The fourth gap of the optical superlattice −0.6 cos 2x − 0.6 cos 6x − 0.8 cos 8x

An atom on the infinite line has H = −d²/dx² + V with V = −0.6 cos 2x − 0.6 cos 6x − 0.8 cos 8x, of period π, in recoil units. Bound the gap between bands 4 and 5.

Bounds are rounded outwards (lower ones down, upper ones up). Percentages, and bounds on the gap for this V, come from the printed numbers.

V is even, so by Floquet theory gap n lies between the levels aₙ and bₙ that grow out of cos nx and sin nx. Here they are a₄ and b₄, of period π. Adding the amplitudes gives V ≥ v = −2.

a₄ is the third level among 1, cos 2x, cos 4x, …, where
V × 1 = −0.6 cos 2x − 0.6 cos 6x − 0.8 cos 8x
V cos 2x = −0.3 − 0.6 cos 4x − 0.4 cos 6x − 0.3 cos 8x − 0.4 cos 10x
V cos 4x = −0.6 cos 2x − 0.4 cos 4x − 0.3 cos 6x − 0.3 cos 10x − 0.4 cos 12x
Twice the mean of f(H − E)g, for f and g up to cos 4x, is the matrix

  [−2E, −0.6, 0]
  [−0.6, 4 − E, −0.6]
  [0, −0.6, 15.6 − E]

At E = 15.631 its pivots in Gaussian elimination (exact in sign) are −31.3, −11.6 and −1.76×10⁻⁵. As three are negative, min–max gives a₄ < 15.631. On the omitted waves H − E ≥ q² + v − E, where q ≥ 6 is the wave number. So the Schur complement is at least the matrix minus Σ uuᵀ/(q² + v − E), with u each wave's column of couplings. For the lower bound take E = 15.6245:

omitted | u | denominator
cos 6x | (−0.6, −0.4, −0.3) | 36 − 2 − 15.6245 = 18.3755
cos 8x | (−0.8, −0.3, 0) | 64 − 2 − 15.6245 = 46.3755
cos 10x | (0, −0.4, −0.3) | 100 − 2 − 15.6245 = 82.3755
cos 12x | (0, 0, −0.4) | 144 − 2 − 15.6245 = 126.3755

The entries that change are
(1, 1): −31.249 − 0.36/18.3755 − 0.64/46.3755 ≈ −31.2823917
(1, 2): −0.6 − 0.24/18.3755 − 0.24/46.3755 ≈ −0.6182360
(1, 3): 0 − 0.18/18.3755 ≈ −0.0097957
(2, 2): −11.6245 − 0.16/18.3755 − 0.09/46.3755 − 0.16/82.3755 ≈ −11.6370903
(2, 3): −0.6 − 0.12/18.3755 − 0.12/82.3755 ≈ −0.6079872
(3, 3): −0.0245 − 0.09/18.3755 − 0.09/82.3755 − 0.16/126.3755 ≈ −0.0317565

The pivots become −31.3, −11.6 and 2.44×10⁻⁵. As only two are negative, a₄ ≥ 15.6245.

b₄ is the second level among sin 2x, sin 4x, sin 6x, …, where
V sin 2x = 0.4 sin 6x − 0.3 sin 8x − 0.4 sin 10x
V sin 4x = 0.4 sin 4x − 0.3 sin 6x − 0.3 sin 10x − 0.4 sin 12x
V sin 6x = 0.4 sin 2x − 0.3 sin 4x − 0.3 sin 8x − 0.3 sin 12x − 0.4 sin 14x
Up to sin 6x the matrix is

  [4 − E, 0, 0.4]
  [0, 16.4 − E, −0.3]
  [0.4, −0.3, 36 − E]

At E = 16.3955 its pivots are −12.4, 0.00450 and −0.383. As two are negative, b₄ < 16.3955. For the lower bound take E = 16.393:

omitted | u | denominator
sin 8x | (−0.3, 0, −0.3) | 64 − 2 − 16.393 = 45.607
sin 10x | (−0.4, −0.3, 0) | 100 − 2 − 16.393 = 81.607
sin 12x | (0, −0.4, −0.3) | 144 − 2 − 16.393 = 125.607
sin 14x | (0, 0, −0.4) | 196 − 2 − 16.393 = 177.607

The entries that change are
(1, 1): −12.393 − 0.09/45.607 − 0.16/81.607 ≈ −12.39693400
(1, 2): 0 − 0.12/81.607 ≈ −0.00147046
(1, 3): 0.4 − 0.09/45.607 ≈ 0.39802662
(2, 2): 0.007 − 0.09/81.607 − 0.16/125.607 ≈ 0.00462334
(2, 3): −0.3 − 0.12/125.607 ≈ −0.30095536
(3, 3): 19.607 − 0.09/45.607 − 0.09/125.607 − 0.16/177.607 ≈ 19.60340923

The pivots become −12.4, 0.00462 and 0.0202. As only one is negative, b₄ ≥ 16.393.

So 0.762 ≤ b₄ − a₄ ≤ 0.771. With other numbers of waves in each sector:

waves | a₄ | b₄ | uncertainty/gap | time
3 | [15.6245, 15.6310] | [16.3930, 16.3955] | 1.2% | 2 ms
4 | [15.6249, 15.6272] | [16.3930, 16.3955] | 0.62% | 2 ms
5 | [15.6249, 15.6272] | [16.3930, 16.3944] | 0.48% | 2 ms
6 | [15.6249, 15.6263] | [16.39304440, 16.39304472] | 0.18% | 2 ms
7 | [15.62495315, 15.62495341] | [16.39304440, 16.39304444] | 3.9×10⁻⁵% | 2 ms

The gap therefore lies in [0.76809099, 0.76809129].

Perturbatively, a₄ − b₄ is about twice the amplitude for scattering from wave number −4 to 4. Keeping only forward steps:
−4 → −2 → 0 → 2 → 4: (−0.3)×(−0.3)×(−0.3)×(−0.3)/(12×16×12) ≈ 3.52×10⁻⁶
−4 → −2 → 4: (−0.3)×(−0.3)/12 ≈ 0.00750
−4 → 2 → 4: (−0.3)×(−0.3)/12 ≈ 0.00750
−4 → 4: −0.4
Twice their sum is about −0.770, which is 1.00 times the true value.

Changing one amplitude:

amplitude of cos 8x | a₄ − b₄
0.8 | [0.828, 0.829]
0 | [0.0299, 0.0300]
−0.4 | [−0.370, −0.369]
−0.8 | [−0.769, −0.768]
−1.6 | [−1.57, −1.56]
−2.4 | [−2.37, −2.36]

The change of sign proves that gap 4 closes for some amplitude between −0.4 and 0.